Cutting an 11-site piece of the triangular lattice into fragments: lower bounds in the Hubbard model

The sites, with one orbital each, lie on a triangular grid:

   1           2
 3   4   5   6   7   8
       9  10  11

The 17 nearest-neighbour bonds are 3–4–5–6–7–8, 9–10–11, 1–3, 1–4, 2–6, 2–7, 4–9, 5–9, 5–10, 6–10, 6–11 and 7–11. The Hamiltonian is H = −t Σ hᵢⱼ + U Σ nᵢ↑nᵢ↓, where hᵢⱼ = Σσ (c†ᵢσ cⱼσ + h.c.) hops along a bond. Here t = 1 and U = 6, so energies are in units of t.

We bound E₀, the lowest energy of this finite lattice model with nine electrons, using interacting pieces of at most six sites.

Bounds are rounded outwards (lower ones down, upper ones up, after a tiny safety margin that can shift even round values), unless marked “about”. Gaps and percentages come from the printed numbers.

From above, the best determinant found gives −7.975 and a Lanczos vector of spin 1/2 over 152,460 determinants gives E₀ ≤ −9.884, with a hopping energy of −12.9. For a lower bound, put xᵢ = nᵢ − 1 and qᵢ = xᵢ²/2. Since Σxᵢ = −2, the on-site terms equal 6Σqᵢ − 6, and any multiple μ(Σxᵢ + 2) can be subtracted. If H is cut into pieces, E₀ is at least the sum of their lowest eigenvalues, each taken over all electron numbers N and spins S (Anderson's bound).

Start with the bonds. Each term is shared equally among those of the 17 pieces that contain it. Here μ = −3.6, which leaves a constant of 1.2. Like pieces share a row.

piece | how many | N, S | energy ≥
−h₁₃ + 3(q₁ + q₃) + 1.8(x₁ + x₃) | 1 | 1, 1/2 | −1.301
−h₁₄ + 3q₁ + 1.5q₄ + 1.8x₁ + 0.9x₄ | 3 | 2, 0 | −1.232
−h₂₆ + 3q₂ + 1.2q₆ + 1.8x₂ + 0.72x₆ | 1 | 2, 0 | −1.306
−h₄₅ + 1.5(q₄ + q₅) + 0.9(x₄ + x₅) | 2 | 2, 0 | −1.387
−h₄₉ + 1.5q₄ + 2q₉ + 0.9x₄ + 1.2x₉ | 5 | 2, 0 | −1.317
−h₅₆ + 1.5q₅ + 1.2q₆ + 0.9x₅ + 0.72x₆ | 3 | 2, 0 | −1.440
−h₆,₁₁ + 1.2q₆ + 2q₁₁ + 0.72x₆ + 1.2x₁₁ | 1 | 2, 0 | −1.379
−h₇₈ + 1.5q₇ + 6q₈ + 0.9x₇ + 3.6x₈ | 1 | 1, 1/2 | −1.401

So E₀ ≥ 1.2 − 1.301 − 3×1.232 − 1.306 − 2×1.387 − 5×1.317 − 3×1.440 − 1.379 − 1.401 = −21.562. The pieces' ground states disagree: ⟨q₁⟩ is 0.144 in {1, 4} but 0.250 in {1, 3} (the symmetry-averaged trial state has 0.124). Moving a little of a term to the piece where it contributes the higher energy raises the sum.

The next table tunes the shares, then adds a free-electron piece that spans the whole graph (its minimum is −Σ|one-electron levels|), and then lets overlapping pieces trade terms Sᵢ·Sⱼ, xᵢxⱼ and longer hops that cancel in the sum. Each entry has its own tuned μ. A piece that lies inside a larger one is dropped.

pieces | how many | sites in each | equal | tuned | free piece | trades | gap/hopping energy | seconds
bonds | 17 | 2 | −21.55 | −21.16 | −14.11 | −14.11 | 33% | 1.2
stars (a site and its neighbours) | 5 | 5–6 | −11.57 | −10.74 | −10.74 | −10.60 | 5.6% | 5.5
connected triples | 29 | 3 | −16.88 | −14.46 | −13.01 | −12.64 | 21% | 5.9
connected sets of four | 46 | 4 | −15.38 | −11.70 | −11.69 | −11.46 | 12% | 37

For the stars, the three steps remove 49%, 0% and 8% of the equal shares' gap. Without the free piece, the tuned bonds do worse than simply dropping U, which gives about −16.04.

Here is a whole certificate on the stars, with the shares from the column “tuned” rounded. Here μ = −1.45, which leaves a constant of −3.1. A piece's slack is its mean in the trial state less its bound.

piece | copies | N, S | energy ≥ | slack
−(h₁₃ + h₁₄ + h₃₄) − 0.35h₄₅ − 0.45h₄₉ + 0.1h₅₉ + 6(q₁ + q₃) + 5q₄ + 0.2q₉ + 1.45(x₁ + x₃) + 1.2x₄ + 0.1x₅ + 0.15x₉ | 1 | 3, 1/2 | −1.798 | 0.103
−0.7(h₂₆ + h₆,₁₀) − 0.25h₂₇ − 0.4h₅₆ − 0.3h₅,₁₀ − 0.55h₆₇ − 0.8h₆,₁₁ − 0.6h₇,₁₁ − 0.85h₁₀,₁₁ + 2.45q₂ + 0.4q₅ + 4.75q₆ + 1.4q₇ + 3.2q₁₀ + 5.05q₁₁ + 0.6x₂ + 0.3(x₅ + x₇) + 1.2x₆ + 0.95x₁₀ + 1.25x₁₁ | 1 | 4, 0 | −2.304 | 0.245
−0.3h₂₆ − 0.75h₂₇ − 0.45h₆₇ − 0.15h₆,₁₁ − h₇₈ − 0.4h₇,₁₁ + 3.55q₂ + q₆ + 4.6q₇ + 6q₈ + 0.5q₁₁ + 0.85x₂ + 0.05(x₆ + x₁₁) + 1.15x₇ + 1.45x₈ | 1 | 4, 1 | −1.183 | 0.092
−0.65h₄₅ − 0.55h₄₉ − 0.5h₅₆ − h₅₉ − 0.6h₅,₁₀ − 0.25h₆,₁₀ − 0.9h₉,₁₀ + q₄ + 5.15q₅ + 0.05q₆ + 5.35q₉ + 2q₁₀ + 0.25x₄ + 0.9x₅ + 0.15x₆ + 1.15x₉ + 0.35x₁₀ | 1 | 4, 0 | −2.080 | 0.388
−0.1(h₅₆ + h₅₉ + h₅,₁₀ + h₉,₁₀) − 0.05(h₆,₁₀ + h₆,₁₁) − 0.15h₁₀,₁₁ + 0.45(q₅ + q₉ + q₁₁) + 0.2q₆ + 0.8q₁₀ + 0.15(x₅ + x₉ + x₁₀ + x₁₁) + 0.05x₆ | 1 | 4, 1 | −0.313 | 0.066

So E₀ ≥ −3.1 − 1.798 − 2.304 − 1.183 − 2.080 − 0.313 = −10.778. The slacks add up to 0.894, which is this certificate's gap, and 43% of that lies in the piece on {4, 5, 6, 9, 10}. The best entry in the table of all the cuts gives −10.60 ≤ E₀ ≤ −9.884.